Free energy of the Ashkin–Teller model on the martini lattice

The infinite martini lattice has sites A, B, C and D in each cell (x,y). The bonds are A–B, A–C, A–D(0,−1), B–C, B–D(−1,0), C–D and their translates, where a bare letter means cell 0. Each site has an arrow at 0, 1, 2 or 3 right angles. δᵢⱼ is 1 for parallel arrows, oᵢⱼ is 1 for opposite ones, and both are otherwise 0. The Boltzmann weight has a factor (2/5)^δᵢⱼ · (1/2)^oᵢⱼ for each bond. Z sums these weights on a box of N sites with free boundaries. Bound p = lim (ln Z)/N, which is −βf per site.

Bounds are rounded outwards (lower ones down, upper ones up). Gaps and percentages come from the printed numbers.

The best product state found is uniform. By Gibbs–Bogoliubov, p is at least any state's entropy plus its mean log weight, here ln 4 + (3/8) ln(2/5) + (3/8) ln(1/2), so p ≥ 0.7827.

Order the sites by y, then x, then letter, and write the weight as a product of one factor W per site, which depends on that site and on a few earlier ones, its shield. Summing over the last site turns its W into a number R(shield), and so on backwards, so each site multiplies Z by between min R and max R. Moving a positive factor from some sites in one W to their translates in another leaves p unchanged, and can make R more even. Each site is numbered 0, and its shield 1, 2, … is the first k of its list, but always includes those before the semicolon, with which it interacts.
A: D(0,−1); D(−1,0), D(1,−1), D(2,−1), D(3,−1), D(−2,0)
B: A, D(−1,0); D(1,−1), D(2,−1), D(3,−1), D(−2,0)
C: B, A; D(1,−1), D(−1,0), D(2,−1), D(3,−1)
D: C; D(1,−1), D(−1,0), D(2,−1), D(3,−1), D(−2,0)
Shield states are listed up to rotations and reflections of all the spins together.

With nothing moved, only the sites that interact with site 0 matter.
A: W = (2/5)^δ₀₁ · (1/2)^o₀₁, and R = 2/5 + 2 + 1/2 = 29/10 always.
B: W = (2/5)^(δ₀₁ + δ₀₂) · (1/2)^(o₀₁ + o₀₂), so R(00) = 4/25 + 2 + 1/4 = 241/100, R(01) = 2×2/5 + 2×1/2 = 9/5, R(02) = 2×1/5 + 2 = 12/5.
C: W = (2/5)^(δ₀₁ + δ₀₂) · (1/2)^(o₀₁ + o₀₂), so R(00) = 4/25 + 2 + 1/4 = 241/100, R(01) = 2×2/5 + 2×1/2 = 9/5, R(02) = 2×1/5 + 2 = 12/5.
D: W = (2/5)^δ₀₁ · (1/2)^o₀₁, and R = 2/5 + 2 + 1/2 = 29/10 always.
Hence 29/10 × 9/5 × 9/5 × 29/10 ≤ e^(4p) ≤ 29/10 × 241/100 × 241/100 × 29/10, and 0.826 ≤ p ≤ 0.973.

At k = 1, move factors from 1,2 of C to 0,1 of B.
A: W = (2/5)^δ₀₁ · (1/2)^o₀₁, and R = 2/5 + 2 + 1/2 = 29/10 always.
B: W = (2/5)^(δ₀₁ + δ₀₂) · (1/2)^(o₀₁ + o₀₂) · (4/3)^(o₀₁ + δ₀₁), so R(00) = 16/75 + 2 + 1/3 = 191/75, R(01) = 8/15 + 2/5 + 2/3 + 1/2 = 21/10, R(02) = 2×4/15 + 2 = 38/15.
C: W = (2/5)^(δ₀₁ + δ₀₂) · (1/2)^(o₀₁ + o₀₂) · (3/4)^(o₁₂ + δ₁₂), so R(00) = 3/25 + 2×3/4 + 3/16 = 723/400, R(01) = R(02) = 2×2/5 + 2×1/2 = 9/5.
D: W = (2/5)^δ₀₁ · (1/2)^o₀₁, and R = 2/5 + 2 + 1/2 = 29/10 always.
Hence 29/10 × 21/10 × 9/5 × 29/10 ≤ e^(4p) ≤ 29/10 × 191/75 × 723/400 × 29/10, and 0.864 ≤ p ≤ 0.915.

At k = 2, move factors from 1,2 of A to 2,0 of D; 1,2 of B to 0,2 of A and 1,2 of C to 0,1 of B.
A: W = (2/5)^δ₀₁ · (1/2)^o₀₁ · (29/27)^(o₁₂ + δ₁₂) · (40/33)^δ₀₂ · (41/34)^o₀₂, so R(00) = 0.52076 + 2×1.07407 + 0.64760 = 3.3165, R(01) = 0.4000 + 1.2121 + 0.5000 + 1.2059 = 3.3180, R(02) = 0.51808 + 2×1.07407 + 0.65095 ≈ 3.3172.
B: W = (2/5)^(δ₀₁ + δ₀₂) · (1/2)^(o₀₁ + o₀₂) · (33/40)^δ₁₂ · (63/47)^δ₀₁ · (34/41)^o₁₂ · (4/3)^o₀₁, so R(00) = 0.1769 + 2×0.8250 + 0.2750 = 2.1019, R(01) = 0.53617 + 0.40000 + 0.66667 + 0.50000 ≈ 2.1028, R(02) = 0.2223 + 2×0.8293 + 0.2211 = 2.1020.
C: W = (2/5)^(δ₀₁ + δ₀₂) · (1/2)^(o₀₁ + o₀₂) · (47/63)^δ₁₂ · (3/4)^o₁₂, so R(00) = 0.1194 + 2×0.7460 + 0.1865 = 1.7979, R(01) = R(02) = 2×0.4000 + 2×0.5000 = 1.8000.
D: W = (2/5)^δ₀₁ · (1/2)^o₀₁ · (27/29)^(o₀₂ + δ₀₂), so R(00) = R(02) = 54/145 + 2 + 27/58 = 823/290, R(01) = 2/5 + 2×27/29 + 1/2 = 801/290.
Hence, rounding outwards, 3.3165 × 2.1019 × 1.7979 × 801/290 ≤ e^(4p) ≤ 3.3181 × 2.1029 × 1.8000 × 823/290, and 0.8860 ≤ p ≤ 0.8934.

At k = 3, move factors from 1,2 of A to 2,0 of D; 1,2 of B to 0,2 of A; 1,2 of C to 0,1 of B and 1,2 of D to 0,3 of C.
A: W = (2/5)^δ₀₁ · (1/2)^o₀₁ · (44/41)^(o₁₂ + δ₁₂) · (29/24)^δ₀₂ · (89/74)^o₀₂, so R(000) = R(001) = R(002) = 0.51870 + 2×1.07317 + 0.64535 ≈ 3.3104, R(020) = R(021) = R(022) = 0.51628 + 2×1.07317 + 0.64837 ≈ 3.3110, and otherwise R = 3.3110.
B: W = (2/5)^(δ₀₁ + δ₀₂) · (1/2)^(o₀₁ + o₀₂) · (24/29)^δ₁₂ · (27/20)^δ₀₁ · (74/89)^o₁₂ · (35/26)^o₀₁, so R(000) = R(001) = R(002) = 0.178759 + 2×0.827586 + 0.278515 ≈ 2.1124, R(020) = R(021) = R(022) = 0.22449 + 2×0.83146 + 0.22385 ≈ 2.1113, and otherwise R = 2.1131.
C: W = (2/5)^(δ₀₁ + δ₀₂) · (1/2)^(o₀₁ + o₀₂) · (20/27)^δ₁₂ · (38/37)^(o₀₃ + δ₀₃) · (26/35)^o₁₂, so R(000) = R(002) = 0.12172 + 2×0.74074 + 0.19019 ≈ 1.7934, R(001) = 0.11852 + 2×0.76076 + 0.18519 ≈ 1.8252, R(020) = R(022) = 2×0.15259 + 2×0.74286 = 1.7909, R(021) = 2×0.1486 + 2×0.7629 = 1.8230, and otherwise R = 1.8243.
D: W = (2/5)^δ₀₁ · (1/2)^o₀₁ · (41/44)^(o₀₂ + δ₀₂) · (37/38)^(o₁₂ + δ₁₂), so R(010) = R(011) = R(012) = R(013) = 0.4000 + 2×0.9318 + 0.5000 = 2.7636, and otherwise R = 2.7639.
Hence, rounding outwards, 3.3103 × 2.1112 × 1.7908 × 2.7636 ≤ e^(4p) ≤ 3.3111 × 2.1131 × 1.8253 × 2.7640, and 0.8858 ≤ p ≤ 0.8910.

Next, arbitrary moved factors are optimized for each side separately, the lower one by a local search. The upper bound is then the Markov entropy decomposition, which replaces the entropy per site by that of a site given its shield. Gaps are relative to Δ = p − 0.7828, the gain over uniformly random states, which is 0.107 at the midpoint of the best bounds.
k | shield states | p ≥ | p ≤ | gap/Δ | time
1 | 8 | 0.865 | 0.914 | 46% | 0.06 s
2 | 12 | 0.8864 | 0.8933 | 6.4% | 0.06 s
3 | 40 | 0.88953 | 0.89018 | 0.61% | 0.07 s
4 | 144 | 0.88973 | 0.88998 | 0.23% | 0.1 s
5 | 544 | 0.889844 | 0.889867 | 0.021% | 0.2 s
6 | 2,112 | 0.8898514 | 0.8898600 | 0.0080% | 3 s

The Bethe approximation, 0.9039, lies 13% of Δ above the best upper bound. At k = 5, the upper bound is 0.973 with nothing moved, no better with one-site factors, 0.889874 with pairs, 0.889868 with triples and 0.889867 with four-site factors, as with all factors.

The local distribution that attains the k = 6 upper bound has, uncertified, ⟨δᵢⱼ⟩ = 0.153 and ⟨oᵢⱼ⟩ = 0.190, against 0.250 and 0.250 in the product state. With the weight (1/2)^(oᵢⱼ) changed to w^(oᵢⱼ), the bounds on p are these.
w | product state ≥ | k = 5 ≥ | k = 5 ≤
1/5 | 0.510 | 0.69763 | 0.69794
1/3 | 0.641 | 0.78883 | 0.78894
2/5 | 0.700 | 0.830726 | 0.830784
1/2 | 0.782 | 0.889844 | 0.889867
3/5 | 0.851 | 0.9451737 | 0.9451822
2/3 | 0.890 | 0.9802478 | 0.9802521
4/5 | 0.959 | 1.04664699 | 1.04664790